Bounds from concavity in the two-orbital Hubbard model on the chain at n = 5/3

Spin-½ electrons move on an infinite one-dimensional lattice. Each site i also has a second orbital, labelled i′. The bonds are j–(j+1). Each site has two bonds.

  H = Σ_bonds [−t T_ij − t′ T_i′j′] + Σ_sites [U d_i + U₂ d_i′ + ε′ n_i′ + U′ n_i n_i′],

with T_ij = Σ_σ (c†_iσ c_jσ + h.c.), n_i = n_i↑ + n_i↓ and d_i = n_i↑ n_i↓. Here t = 1, t′ = 0.2, U = 6, U₂ = 6, ε′ = 1 and U′ = 6. There are n = 5/3 electrons per site, and e is the ground-state energy per site. What do energy bounds at other values of t′ prove about w = ⟨∂H/∂t′⟩ per site, in any ground state at t′ = 0.2?

Bounds on e and w are rounded outwards (lower ones down, upper ones up), and a tiny safety margin can shift even round values. Gaps come from the printed numbers.

Here w = −⟨T_i′j′⟩, averaged over equivalent terms. The ground state at t′ = 0.2 is a trial state at any other t′, so e(t′) ≤ e(0.2) + (t′ − 0.2)w. A lower bound at a larger t′ therefore limits w from below, and one at a smaller t′ from above.

Lower bounds come from Anderson's argument. In a symmetry-averaged state equivalent terms have equal means, so one cell of H − μ Σ (n_i + n_i′) has the same mean as any cluster operator h with the same total coefficient for each type of term. That mean is at least the lowest level of h over all particle numbers. The coefficients are optimized on the sites 0 1, and then on 0 1 2 3, there with T_ij and S_i·S_j allowed on further pairs (S_i the spin at i), in 8 s a point. Upper bounds are from matrix-product states of bond dimension up to 56. The gap between the two is given relative to the energy that the upper bound gains over uncorrelated sites, filled at random so as to minimize just the on-site terms.

At t′ = 0.2, with sites numbered from 1 as listed, the coefficients on two sites, at μ = 8.12, round to
  h = −T_12 − 0.2 T_1′2′ + 6(d_1 + d_2)/2 + 6(d_1′ + d_2′)/2 + 6(n_1 n_1′ + n_2 n_2′)/2 − 7.12(n_1′ + n_2′)/2 − 8.12(n_1 + n_2)/2.
With 0, 1, 2, … electrons the lowest levels are about 0.00, −5.06, −9.12, −10.381, −10.381, −8.50, −5.41, −0.42, 5.52. The proved minimum gives e ≥ −10.3811 + 8.12 × 5/3 ≥ 3.152.

At t′ = 0.4, the coefficients on two sites, at μ = 7.9, round to
  h = −T_12 − 0.4 T_1′2′ + 6(d_1 + d_2)/2 + 6(d_1′ + d_2′)/2 + 6(n_1 n_1′ + n_2 n_2′)/2 − 6.9(n_1′ + n_2′)/2 − 7.9(n_1 + n_2)/2.
The levels are about 0.00, −4.95, −8.90, −10.207, −10.206, −8.13, −4.90, 0.35, 6.40. The proved minimum gives e ≥ −10.2072 + 7.9 × 5/3 ≥ 2.959.

The table's other lower bounds, including all those on 4 sites, come from separate certificates that are not shown. Unless stated otherwise, what follows uses the better lower bound in each row.
t′ | lower bound, 2 sites | lower bound, 4 sites | upper bound | uncorrelated sites | gap
0 | 3.297 | 3.384 | – | – | –
0.05 | 3.270 | 3.384 | – | – | –
0.1 | 3.235 | 3.384 | 3.425 | 4.000 | 7.1%
0.15 | 3.195 | 3.384 | – | – | –
0.2 | 3.152 | 3.384 | 3.425 | 4.000 | 7.1%
0.3 | 3.058 | 3.366 | – | – | –
0.4 | 2.959 | 3.345 | 3.425 | 4.000 | 14%
0.6 | 2.751 | 3.280 | – | – | –
0.8 | 2.532 | 3.149 | – | – | –

The chords from t′ = 0.2 are:
  to 0: w ≤ (3.425 − 3.384)/0.2 ≤ 0.205
  to 0.05: w ≤ (3.425 − 3.384)/0.15 ≤ 0.274
  to 0.1: w ≤ (3.425 − 3.384)/0.1 ≤ 0.410
  to 0.15: w ≤ (3.425 − 3.384)/0.05 ≤ 0.820
  to 0.3: w ≥ (3.366 − 3.425)/0.1 ≥ −0.590
  to 0.4: w ≥ (3.345 − 3.425)/0.2 ≥ −0.400
  to 0.6: w ≥ (3.280 − 3.425)/0.4 ≥ −0.363
  to 0.8: w ≥ (3.149 − 3.425)/0.6 ≥ −0.460
So −0.363 ≤ w ≤ 0.205, from t′ = 0.6 and 0. The trial state has 0.000 (uncertified). With two sites the range is −1.489 to 0.640. The short chord to 0.3 is not the best, and over so small a step the gap 0.041 amounts to 0.41 in w.

At t′ = 0.1 the best chords go to 0.4 and 0: w ≥ (3.345 − 3.425)/0.3 ≥ −0.267 and w ≤ (3.425 − 3.384)/0.1 ≤ 0.410, against 0.000 in the trial state.
At t′ = 0.4 the best chords go to 0.8 and 0: w ≥ (3.149 − 3.425)/0.4 ≥ −0.690 and w ≤ (3.425 − 3.384)/0.4 ≤ 0.103, against 0.000 in the trial state.
These two ranges overlap, so they do not prove that w changes at all. Concavity also fills in the table: e(0.25) is at least the average of 3.384 and 3.366, so at least 3.375, and at most 3.425 + 0.05 × (0.205) ≤ 3.436.